Raising a lower bound with cutting planes, one fixed square at a time: one N–H σ bond and one lone pair of [H₂N···H···OCH₃]⁻ with H1 1.13 Å from N and 1.36 Å from O

The reacting complex [H₂N···H···OCH₃]⁻, with H1 1.13 Å from N and 1.36 Å from O, in a straight line. We keep 4 electrons in 3 atom-centred combinations of RHF/cc-pVDZ orbitals, and freeze the other 24. They are 1 = s(H1), 2 = sp(N→H1), 3 = p(O).

Let a_p and b_p remove an up and a down electron from orbital p, and E_pq = a_p†a_q + b_p†b_q. Then H = Σ h_pq E_pq + ½ Σ (pq|rs) (E_pq E_rs − δ_qr E_ps) is defined by these rounded integrals, with h_pq = h_qp and (pq|rs) = (qp|rs) = (rs|pq). Any others are set to zero. That can drop small repulsion integrals, apart from their mean field, which we add to h. With that and the rounding, this H is only a model of the active space. Energies are in millihartree.
h11 = −1257, h22 = −1488, h33 = −1421, h12 = −411, h13 = 173, h23 = −11
(11|11) = 817, (11|22) = 514, (11|33) = 400, (22|22) = 885, (22|33) = 243, (33|33) = 774
(12|12) = 17, (13|13) = 10, (23|23) = 2
(11|12) = 24, (11|13) = −13, (11|23) = −2, (22|23) = −12, (33|12) = −16, (33|13) = 29, (33|23) = −11
(12|23) = 2, (13|23) = −3

E₀ is the lowest energy of this finite-basis H for 4 electrons with total spin 0. ⟨H⟩ is linear in the moments γ_pq = ⟨E_pq⟩ and Γ(pq|rs) = ⟨E_pq E_rs⟩ − δ_qr γ_ps, the spin-free one- and two-electron reduced density matrices (RDMs). As H is real, we can take the state to be real, with γ_pq = γ_qp and Γ(pq|rs) = Γ(rs|pq) = Γ(qp|sr). Minimizing ⟨H⟩ over all values of the moments that meet a chosen set of necessary conditions is a semidefinite program, and gives a lower bound (the variational 2-RDM method, or bootstrap).

Our operators are the excitations E_pq, the triplet excitations M_pq = √6 b_p†a_q, the singlet pairs S_pq = b_q a_p + b_p a_q, the triplet pairs T_pq = √6 a_q a_p, the hole pairs S† and T†, and c_p = √2 a_p and c†. The square roots only clear fractions. Averaging a state over all directions of its spin leaves γ and Γ unchanged, so we always do so, for trial states too. Then γ and Γ determine the averages of our operators' products. Normal ordering gives
⟨E_pq†E_rs⟩ = δ_pr γ_qs + Γ(qp|rs)
⟨M_pq†M_rs⟩ = 3δ_pr γ_qs − Γ(qp|rs) − 2Γ(qs|rp)
⟨S_pq†S_rs⟩ = Γ(pr|qs) + Γ(ps|qr)
⟨T_pq†T_rs⟩ = Γ(pr|qs) − Γ(ps|qr)
For holes, add 2δ_pq w_rs + 2δ_rs w_pq − δ_ps w_rq − δ_rq w_ps to each Γ(pq|rs), where w = δ − γ.

The N-representability conditions that we impose are:
- Sum rules, two for the number of electrons and one for the total spin: R = Σ γ_pp − 4, R_pq = Σ_r Γ(pq|rr) − 3γ_pq and V_pq = Σ_r Γ(pr|rq) are zero.
- Box bounds: 0 ≤ γ_pp ≤ 2, 0 ≤ Γ(pp|qq) ≤ 4, and any other γ is within ±1 and Γ within ±2.
- ⟨A†A⟩ ≥ 0 for each single operator A above.
- The square O†O has ⟨O†O⟩ ≥ 0 for every real combination O of the operators in a chosen basis, so that their moment matrix ⟨A†B⟩ is positive semidefinite. It has a block for each type of operator, and the constant 1 counts as type E. Complete blocks give the P (S, T), Q (S†, T†) and G (E, M) conditions. With only two holes, Q alone would already be exact.

This H is small enough to diagonalize, so we do that first. To make a trial state, we take the main kets of the exact lowest state, and optimize and round their amplitudes. This trial state, which we don't normalize, gives an upper bound. In its kets, pq creates the singlet pair a_p†b_q† + a_q†b_p†, and pp creates a_p†b_p†.
ψ = 100|22 33⟩ + 69|12 33⟩ + 33|11 33⟩ − 29|13 22⟩ + 19|11 23⟩ + 4|11 22⟩
Its energy is U ≈ −3908.936, and its correlation energy, counted from the determinant of its most occupied natural orbitals, is 11.3. The orbitals hold 0.65, 1.46 and 1.89 electrons. By the gap we mean U minus the lower bound, and by a gain or loss a rise or fall of the lower bound. We also solve with complete blocks beforehand, and use that bound and E₀ to judge our progress and decide when to stop.

We start with the operators that act only within orbitals {1, 2}:
Block E: 1, E11, E12, E21, E22
Block M: M11, M12, M21, M22
Block S: S11, S12, S22
Block S†: S11†, S12†, S22†
Block T: T12
Block T†: T12†
Block c: c1, c2
Block c†: c1†, c2†
The bound is then −4424.

Instead of enlarging the basis, we now add cutting planes: single conditions ⟨O†O⟩ ≥ 0, in which O has up to 4 terms with fixed coefficients. The most violated cut on a few operators is the lowest eigenvector of their moment matrix at the minimizer. We also try 1 − θ times that matrix plus θ times the trial state's, which favours an O that nearly annihilates ψ. The eigenvectors are scaled and rounded to integers.

If the square averages to −v at the minimizer and to s in ψ, then moving the minimizer a fraction v/(v + s) of the way to ψ satisfies the cut. So its gain has the ceiling gap × v/(v + s). At each step we search all the operators, in the basis or not, for small sets that give a violated cut, and shortlist up to ten by cheap estimates that use ψ. We make their cuts for θ = 0, 0.5, 0.8 and 0.95, and discard any that the minimizer satisfies. We try the rest by solving again, and keep the best. Those that we show or work through are picked afterwards: the winner, and a random sample that favours cuts from the same set. Choices are made before rounding, and ties or very near ties are broken arbitrarily. Gains, losses and computed bounds follow from the rounded gaps, so a very small gain or loss shows as zero. Moments, matrix entries, weights and other diagnostics are each rounded from unrounded values, so they can disagree in the last digits, or show as zero when small. Numbers are computed in floating point unless they are called proved. Proved bounds are rounded outwards, and the windows between them come from the printed numbers, as do percentages. By the minimizer we mean the optimal moments, taken near their analytic centre if they aren't unique.

The dual solution is a certificate: it writes ⟨H⟩ as the bound plus nonnegative terms, such as weighted squares. A term's slack is its value in ψ, so the slacks add up to the gap and show where the bound, or ψ, falls short. In a tight certificate, an operator's square can therefore have a large weight only if the operator nearly annihilates ψ. A certificate's split into squares isn't unique, so squares that we quote in different places can come from different splits.

Step 1. The gap is 515. We try 15 cuts, and show 8.
Slack in each block or other part of the certificate, leaving out any that rounds to zero: box bounds 446, single operators 47, E 5, M 7, S 5, T 5.
Terms with most slack, taking at most one from each block: 256(1 + γ13) has 160; 84(2 + Γ(13|33)) has 137.
The minimizer has Γ(13|33) = −2 (−0.37 in ψ; coefficient 58 in ⟨H⟩, counting every term with this moment) and γ13 = −1 (−0.38 in ψ; coefficient 346 in ⟨H⟩). For A = E31 and B = E33,
⟨A†A⟩ = γ11 + Γ(13|31) = 0
⟨A†B⟩ = γ13 + Γ(13|33) = −3, ⟨B†B⟩ = γ33 + Γ(33|33) = 4
In ψ, these entries are 0.179; −0.741, 3.68.
θ | O | ⟨O†O⟩ | in ψ | ceiling | gain
0 | 2A + B | −8.0 | 1.4 | 438 | 168
0.8 | 3A + B | −14 | 0.8 | 487 | 196
0.95 | 4A + B | −20 | 0.6 | 500 | 210
0.95 | 3 M32 − 2 M21 + 2 M22 | −143 | 0.6 | 513 | 12
0.8 | M31 − M33 | −6.0 | 0.47 | 478 | 84
0.5 | 2 S13† − S11† | −14 | 0.3 | 504 | 95
0.8 | S13† + S33† | −4.0 | 0.19 | 492 | 84
0.8 | 3 c1 − 2 c2 + c3 | −7.8 | 0.21 | 501 | 119
We keep the square of 4 E31 + E33.

Step 2. The gap is 305. We try 14 cuts, and show 6.
Slack by part: box bounds 255, single operators 30, E 3, cuts 7, M 4, S 3, T 3.
The minimizer has γ13 = −1 (−0.38 in ψ; coefficient 346 in ⟨H⟩). For A = E31 and B = 1,
⟨A†A⟩ = γ11 + Γ(13|31) = 0
⟨A†B⟩ = γ13 = −1, ⟨B†B⟩ = 1
In ψ, these entries are 0.179; −0.376, 1.
θ | O | ⟨O†O⟩ | in ψ | ceiling | gain
0 | 2A + 1 | −3.0 | 0.21 | 285 | 129
0.95 | 5A + 2 | −16 | 1.0 | 287 | 138
0.8 | M21 − M32 | −12 | 1.1 | 279 | 8
0.95 | 2 S13† − 2 S33† + S12† | −47 | 0.1 | 304 | 80
0.5 | S13† − S33† | −6.0 | 0.11 | 300 | 129
0.5 | 4 c1 − 3 c2 + 2 c3 | −19 | 1.9 | 277 | 88
We keep the square of 5 E31 + 2.

Step 3. The gap is 167.1. We try 21 cuts, and show 7.
Slack by part: box bounds 144, single operators 4, E 1, cuts 15, M 1, S 2.
Terms with most slack: 30(2 + Γ(13|22)) has 41; 18(2 + Γ(12|31)) has 29; 34(1 − γ23) has 26.
The minimizer has Γ(12|31) = −2 (−0.41 in ψ; coefficient 0 in ⟨H⟩). For A = E21 and B = E31,
⟨A†A⟩ = γ11 + Γ(12|21) = 1.08
⟨A†B⟩ = Γ(12|31) = −2, ⟨B†B⟩ = γ11 + Γ(13|31) = 0
In ψ, these entries are 0.95; −0.41, 0.18.
θ | O | ⟨O†O⟩ | in ψ | ceiling | gain
0 | A + B | −2.9 | 0.31 | 151 | 31.3
0.5 | 3B + 2A | −20 | 0.5 | 163 | 36.7
0.8 | 2B + A | −6.9 | 0.03 | 166 | 37.4
0.5 | E21 − E22 + E23 + E32 | −20 | 0.4 | 164 | 20.7
0.95 | 3 E31 + E22 − E23 | −27 | 0.1 | 166 | 27.1
0.95 | 4 E31 + E22 | −14 | 0.2 | 165 | 25.8
0.95 | 2 M32 − M12 − M21 | −44 | 0.2 | 166 | 14.8
We keep the square of 2 E31 + E21. The operator E21 + 2.3 E31 puts an electron into the combination of orbitals φ2 + 2.3φ3 (where φ_p is orbital p), which already holds 2.00 electrons. So its square averages to only 0.019 in ψ, against 1.0 for E21 alone.

Step 4. The gap is 129.7. We try 24 cuts, and show 6.
The minimizer has Γ(11|23) = 2 (0.30 in ψ; coefficient −4 in ⟨H⟩). For A = E11 and B = E32,
⟨A†A⟩ = γ11 + Γ(11|11) = 1.00
⟨A†B⟩ = Γ(11|23) = 2, ⟨B†B⟩ = γ22 + Γ(23|32) = 0.41
In ψ, these entries are 0.804; 0.296, 0.137.
θ | O | ⟨O†O⟩ | in ψ | ceiling | gain
0 | A − B | −2.6 | 0.35 | 114 | 14.7
0.5 | 3B − 2A | −16 | 0.9 | 123 | 15.4
0.8 | 2B − A | −5.4 | 0.17 | 126 | 15.2
0.95 | 3 E31 + E22 − E23 | −21 | 0.1 | 129 | 20.9
0.5 | M21 + M31 | −5.8 | 0.11 | 127 | 16.3
0.8 | 2 S12 − 2 S13 − 2 S22 − S33 | −67 | 7.4 | 117 | 16.9
We keep the square of 3 E31 + E22 − E23. To see why E31 and E22 go together, note that E31|13 22⟩ = E22|22 33⟩. These kets have amplitudes −29 and 100 in ψ, so they cancel in E31 + 0.29 E22. Its square averages to 0.017 in ψ, against 0.18 for E31 alone.

Step 5. The gap is 108.8. We try 26 cuts, and show 6.
Terms with most slack: 24(2 + Γ(13|22)) has 33; 10(2 + Γ(13|13)) has 20; 11(2 − Γ(11|23)) has 18.
The minimizer has Γ(11|23) = 2 (0.30 in ψ; coefficient −4 in ⟨H⟩) and Γ(23|23) = −2 (0.01 in ψ; coefficient 2 in ⟨H⟩). For A = E11, B = E23 and C = E32,
⟨A†A⟩ = γ11 + Γ(11|11) = 1.00
⟨A†B⟩ = Γ(11|23) = 2, ⟨B†B⟩ = γ33 + Γ(23|32) = 0.51
⟨A†C⟩ = Γ(11|23) = 2, ⟨B†C⟩ = Γ(23|23) = −2, ⟨C†C⟩ = γ22 + Γ(23|32) = 0.41
In ψ, these entries are 0.804; 0.296, 0.57; 0.296, 0.01, 0.14.
θ | O | ⟨O†O⟩ | in ψ | ceiling | gain
0 | A − B − C | −10 | 0.4 | 105 | 13.6
0.95 | 2C − A + B | −17 | 0.2 | 108 | 9.5
0.5 | 2 E11 − 2 E23 − E12 | −20 | 0.9 | 104 | 22.0
0 | 2 E31 + E22 | −2.7 | 0.64 | 88 | 16.3
0 | 2 M21 − 2 M32 + M31 | −57 | 3.2 | 103 | 9.5
0 | 3 T12 − 2 T23 | −12 | 5.6 | 74 | 4.3
We keep the square of 2 E11 − 2 E23 − E12. The operator E12 − 1.6 E11 takes an electron from the antibonding combination of sp(N→H1) and s(H1), φ2 − 1.6φ1, which holds only 0.11 electrons. So its square averages to only 0.34 in ψ, against 1.8 for E12 alone.

Step 6. The gap is 86.8. We try 18 cuts, and show 7.
Slack by part: box bounds 67, single operators 1, cuts 16, M 2, S† 1.
The minimizer has Γ(13|13) = −2 (0.03 in ψ; coefficient 10 in ⟨H⟩). For A = S11† and B = S33†,
⟨A†A⟩ = 4 − 4γ11 + 2Γ(11|11) = 1.17
⟨A†B⟩ = 2Γ(13|13) = −4, ⟨B†B⟩ = 4 − 4γ33 + 2Γ(33|33) = 0
In ψ, these entries are 1.74; 0.07, 0.003.
θ | O | ⟨O†O⟩ | in ψ | ceiling | gain
0 | A + B | −6.8 | 1.9 | 68 | 17.1
0.5 | 2B + A | −15 | 2.0 | 77 | 18.5
0.95 | 9B + A | −71 | 3.2 | 83 | 19.7
0.8 | 3 E31 + E22 | −3.5 | 0.26 | 81 | 14.1
0.5 | 2 M32 − M12 | −5.9 | 0.57 | 79 | 11.7
0.8 | S22† + S33† | −7.8 | 0.24 | 84 | 3.9
0.8 | 3 T12 − T23 | −5.0 | 0.16 | 84 | 7.9
We keep the square of 9 S33† + S11†. Since S33† puts an electron into the nearly full p(O), it nearly annihilates ψ, and its square averages to only 0.0028 there.

Step 7. The gap is 67.1. We try 17 cuts, and show 6.
The minimizer has Γ(13|22) = −2 (−0.64 in ψ; coefficient 0 in ⟨H⟩). For A = E31 and B = E22,
⟨A†A⟩ = γ11 + Γ(13|31) = 0.64
⟨A†B⟩ = Γ(13|22) = −2, ⟨B†B⟩ = γ22 + Γ(22|22) = 2.71
In ψ, these entries are 0.18; −0.64, 2.48.
θ | O | ⟨O†O⟩ | in ψ | ceiling | gain
0 | 2A + B | −2.7 | 0.64 | 54 | 16.3
0.8 | 3A + B | −3.5 | 0.26 | 62 | 14.1
0.95 | 7A + 2B | −14 | 0.8 | 63 | 11.8
0 | M12 + M23 − M32 | −25 | 2.6 | 61 | 5.7
0 | 3 M32 − 2 M12 | −18 | 3.9 | 55 | 11.7
0.5 | 2 T12 − T23 | −4.2 | 0.82 | 56 | 6.1
We keep the square of 2 E31 + E22.

Step 8. The gap is 50.8. We try 16 cuts, and show 5.
Slack by part: box bounds 27, single operators 1, cuts 19, M 2, S 1, S† 1.
The minimizer has γ13 = −1 (−0.38 in ψ; coefficient 346 in ⟨H⟩) and Γ(33|33) = 1.30 (1.79 in ψ). For A = S33† and B = S13†,
⟨A†A⟩ = 4 − 4γ33 + 2Γ(33|33) = 0
⟨A†B⟩ = −2γ13 + 2Γ(13|33) = 0.70, ⟨B†B⟩ = 2 − γ11 − γ33 + Γ(11|33) + Γ(13|31) = 0.58
In ψ, these entries are 0.003; 0.02, 0.146.
θ | O | ⟨O†O⟩ | in ψ | ceiling | gain
0 | 2A − B | −2.2 | 0.08 | 49 | 19.5
0.95 | 3A − B | −3.6 | 0.05 | 50 | 19.9
0 | 2 E23 + 2 E32 − E12 − E21 | −35 | 3.1 | 47 | 6.1
0.5 | 2 M21 + M23 | −5.3 | 1.7 | 38 | 13.1
0.8 | 2 M31 + M33 | −2.5 | 0.59 | 41 | 17.2
We keep the square of 3 S33† − S13†.

Step 9. The gap is 30.9. We try 18 cuts, and show 5.
Slack by part: box bounds 6.6, single operators 0.6, cuts 20.0, M 2.5, S 0.6, S† 0.6.
The minimizer has Γ(12|32) = 2 (0.08 in ψ; coefficient 4 in ⟨H⟩). For A = M21 and B = M32,
⟨A†A⟩ = 3γ11 − 2Γ(11|22) − Γ(12|21) = 0.36
⟨A†B⟩ = −3Γ(12|32) = −6, ⟨B†B⟩ = 3γ22 − 2Γ(22|33) − Γ(23|32) = 0.22
In ψ, these entries are 0.38; −0.25, 0.22.
θ | O | ⟨O†O⟩ | in ψ | ceiling | gain
0 | A + B | −11 | 0.1 | 31 | 2.5
0.8 | 2 E32 − E21 + E23 | −14 | 1.6 | 27.7 | 4.7
0.8 | 2 E32 + E23 | −7.0 | 1.2 | 26.4 | 3.5
0 | M23 − M32 | −10 | 1.8 | 26.2 | 3.4
0 | 7 T12 − 2 T23 | −4.6 | 0.24 | 29.4 | 6.5
We keep the square of 7 T12 − 2 T23. Note that T12|13 22⟩ = −T23|22 33⟩. These kets have amplitudes −29 and 100 in ψ, so they cancel in T12 − 0.29 T23. Its square averages to 0.0053 in ψ, against 0.32 for T12 alone.

Step 10. The gap is 24.42. We try 16 cuts, and show 8.
Terms with most slack: the square of E31 + 0.25 E33 with weight 168 has 6; 2.0(2 + Γ(23|23)) has 4.0.
The minimizer has Γ(23|23) = −2 (0.01 in ψ; coefficient 2 in ⟨H⟩) and Γ(12|32) = 2 (0.08 in ψ; coefficient 4 in ⟨H⟩). For A = M12, B = M23 and C = M32,
⟨A†A⟩ = 3γ22 − 2Γ(11|22) − Γ(12|21) = 2.81
⟨A†B⟩ = −3Γ(12|32) = −6, ⟨B†B⟩ = 3γ33 − 2Γ(22|33) − Γ(23|32) = 1.76
⟨A†C⟩ = −Γ(12|23) − 2Γ(13|22) = 1.16, ⟨B†C⟩ = −3Γ(23|23) = 6, ⟨C†C⟩ = 3γ22 − 2Γ(22|33) − Γ(23|32) = 0.01
In ψ, these entries are 2.824; −0.249, 1.524; 0.7857, −0.0344, 0.2233.
θ | O | ⟨O†O⟩ | in ψ | ceiling | gain
0 | A + B − C | −22 | 2.6 | 21.8 | 4.83
0.5 | 2B − 2C + A | −67 | 5.9 | 22.4 | 5.56
0.8 | 2C − A − B | −36 | 1.7 | 23.3 | 6.01
0.95 | 3C − A − B | −50 | 1.4 | 23.8 | 5.59
0 | 2 E32 − E21 + E23 | −14 | 1.6 | 21.9 | 4.66
0 | M21 + M32 | −12 | 0.1 | 24.2 | 2.59
0.8 | 2 M32 − M23 | −22 | 2.6 | 21.8 | 3.70
0.8 | S13† − S22† − S33† | −15 | <0.1 | 24.4 | 5.13
We keep the square of 2 M32 − M12 − M23. Note that M32|13 22⟩ = −M12|22 33⟩. These kets have amplitudes −29 and 100 in ψ, so they cancel in M32 − 0.29 M12. Its square averages to 0.0051 in ψ, against 0.22 for M32 alone.

Step 11. The gap is 18.41. We try 12 cuts, and show 3.
The minimizer has Γ(12|32) = 2 (0.08 in ψ; coefficient 4 in ⟨H⟩). For A = M21 and B = M32,
⟨A†A⟩ = 3γ11 − 2Γ(11|22) − Γ(12|21) = 0.34
⟨A†B⟩ = −3Γ(12|32) = −6, ⟨B†B⟩ = 3γ22 − 2Γ(22|33) − Γ(23|32) = 0.01
In ψ, these entries are 0.38; −0.25, 0.22.
θ | O | ⟨O†O⟩ | in ψ | ceiling | gain
0 | A + B | −12 | 0.1 | 18.3 | 0.65
0.95 | 7 M32 − 2 M12 | −21 | 0.2 | 18.2 | 5.47
0 | 4 M33 − M13 | −2.9 | 0.08 | 17.9 | 9.53
We keep the square of 4 M33 − M13. Note that M33|13 22⟩ = −M13|22 33⟩. These kets have amplitudes −29 and 100 in ψ, so they cancel in M33 − 0.29 M13. Its square averages to 0.0003 in ψ, against 0.31 for M33 alone.

Steps 12 to 20, showing only what we keep:
step | gap | θ | O | ⟨O†O⟩ | in ψ | ceiling | gain
12 | 8.88 | 0.5 | 2 S13† − S11† | −0.92 | 0.31 | 6.6 | 2.54
13 | 6.34 | 0.5 | 3 T12 − 2 T13 | −12 | 0.9 | 5.9 | 0.68
14 | 5.66 | 0.95 | 10 M33 − 3 M13 | −13 | 0.1 | 5.6 | 0.38
15 | 5.28 | 0.8 | 7 S13† − 2 S11† | −2.3 | <0.01 | 5.3 | 0.90
16 | 4.38 | 0 | 7 S33† − S13† | −0.11 | <0.001 | 4.4 | 0.98
17 | 3.40 | 0.95 | 5 E11 − 3 E12 − 2 E23 | −1.8 | 0.66 | 2.49 | 0.74
18 | 2.659 | 0.95 | 9 E32 − 4 E11 + 2 E23 | −10 | 0.6 | 2.51 | 0.399
19 | 2.260 | 0.8 | 7 M33 − 2 M13 | −0.10 | 0.009 | 2.07 | 0.336
20 | 1.924 | 0.5 | 7 E31 + 3 E21 | −0.31 | 0.18 | 1.22 | 0.136

With 20 cuts, the bound is −3910.724 and the gap is 1.788. We stop here to keep the program small. These are the cuts' weights in the final certificate, and what each is now worth:
step | gain when added | weight now | loss if removed now
1 | 210 | 0 | 0.000
2 | 138 | 0 | 0.000
3 | 37.4 | 0 | 0.000
4 | 20.9 | 1.0 | 15.65
5 | 22.0 | 0 | 0.000
6 | 19.7 | 0.28 | 19.38
7 | 16.3 | 0 | 0.000
8 | 19.9 | 0 | 0.000
9 | 6.5 | 0.69 | 0.055
10 | 6.01 | 0.046 | 0.644
11 | 9.53 | 0 | 0.000
12 | 2.54 | 0 | 0.000
13 | 0.68 | 0 | 0.000
14 | 0.38 | 0.27 | 0.030
15 | 0.90 | 0.42 | 0.965
16 | 0.98 | 8.8 | 1.52
17 | 0.74 | 0.36 | 0.920
18 | 0.399 | 0.040 | 0.358
19 | 0.336 | 3.1 | 0.296
20 | 0.136 | 0.68 | 0.136
Putting the cuts' terms into the basis instead (12 more operators), so that the solver can choose the coefficients, leaves a gap of 0.016.

Completing every block, which gives all of P, Q and G, would leave a gap of 0.016. Adding the T1 and T2 conditions as well, ⟨O†O + OO†⟩ ≥ 0 for every cubic O, would leave 0.016.

For a proof in whole numbers, we take the conditions that we chose, and leave out operators or split blocks wherever that loses little. We then search for whole numbers near their sum-of-squares certificate for 400⟨H⟩, by lattice reduction and simulated annealing, having found nothing good enough for 10⟨H⟩, 20⟨H⟩, 40⟨H⟩ or 100⟨H⟩. Each Gram matrix Z below is given by its lower triangle. It is positive semidefinite, since in Gaussian elimination every pivot is positive, and so Σ Z_AB ⟨A†B⟩ ≥ 0.

M22: 58749
M21: 36118 23678
M12: 36372 22246 22529
M11: 23210 15131 14300 9677
Pivots: 58749, 1473, 1.8, 0.43

S22†: 131434
S12†: 112535 130660
S11†: 35069 53819 25858
Pivots: 131434, 34306, 0.06

Single squares, with |O|² = O†O: 400|3 E31 + E22 − E23|² + 143|5 E11 − 3 E12 − 2 E23|² + 16|9 E32 − 4 E11 + 2 E23|² + 273|7 E31 + 3 E21|² + 19|2 M32 − M12 − M23|² + 1216|7 M33 − 2 M13|² + 112|10 M33 − 3 M13|² + 111|9 S33† + S11†|² + 167|7 S13† − 2 S11†|² + 3502|7 S33† − S13†|² + 277|7 T12 − 2 T23|²
Sum rules: 18787 R + 132008 R11 − 12800 R12 − 10328 R13 + 68231 R22 + 2666 R23 + 28051 R33 + 3287 V11 − 2400 V12 + 9280 V13 + 21748 V22 − 11466 V23 − 22077 V33
Subtract the averages of all these from 400⟨H⟩. For example, these coefficients of 400⟨H⟩ split as follows:
γ12: −328800 = −4290 (single squares) + 302508 (M) − 665416 (S†) + 38400 (sum rules) − 2 (remainder)
γ13: 138400 = 107408 (single squares) + 30984 (sum rules) + 8 (remainder)
γ23: −8800 = −800 (single squares) − 7998 (sum rules) − 2 (remainder)
Γ(11|12): 19200 = −4290 (single squares) − 176586 (M) + 215276 (S†) − 15200 (sum rules)
Γ(12|21): 6800 = −9848 (single squares) − 139047 (M) + 130660 (S†) + 25035 (sum rules)
Γ(12|33): −12800 = −12800 (sum rules)
Γ(13|32): −2400 = −2400 (sum rules)
Γ(13|33): 23200 = 24248 (single squares) − 1048 (sum rules)
The remainder is −1564182 − 2γ12 + 8γ13 − 2γ23 − 54γ33 + 31Γ(11|11) + 2Γ(11|23) − 2Γ(12|32) + 4Γ(13|13) + 20Γ(13|22) − 4Γ(23|23), which by the box bounds is at least −1564366.
So E₀ ≥ −1564366/400. The computed bound was −3910.724, so this shorter proof gives up 0.191.

With the trial state, we have proved −3910.915 ≤ E₀ ≤ −3908.935, a window of 1.980, or 18% of ψ's correlation energy. Our earlier diagonalization gave E₀ ≈ −3908.952, so the lower bound is off by 1.963 and the upper by 0.017.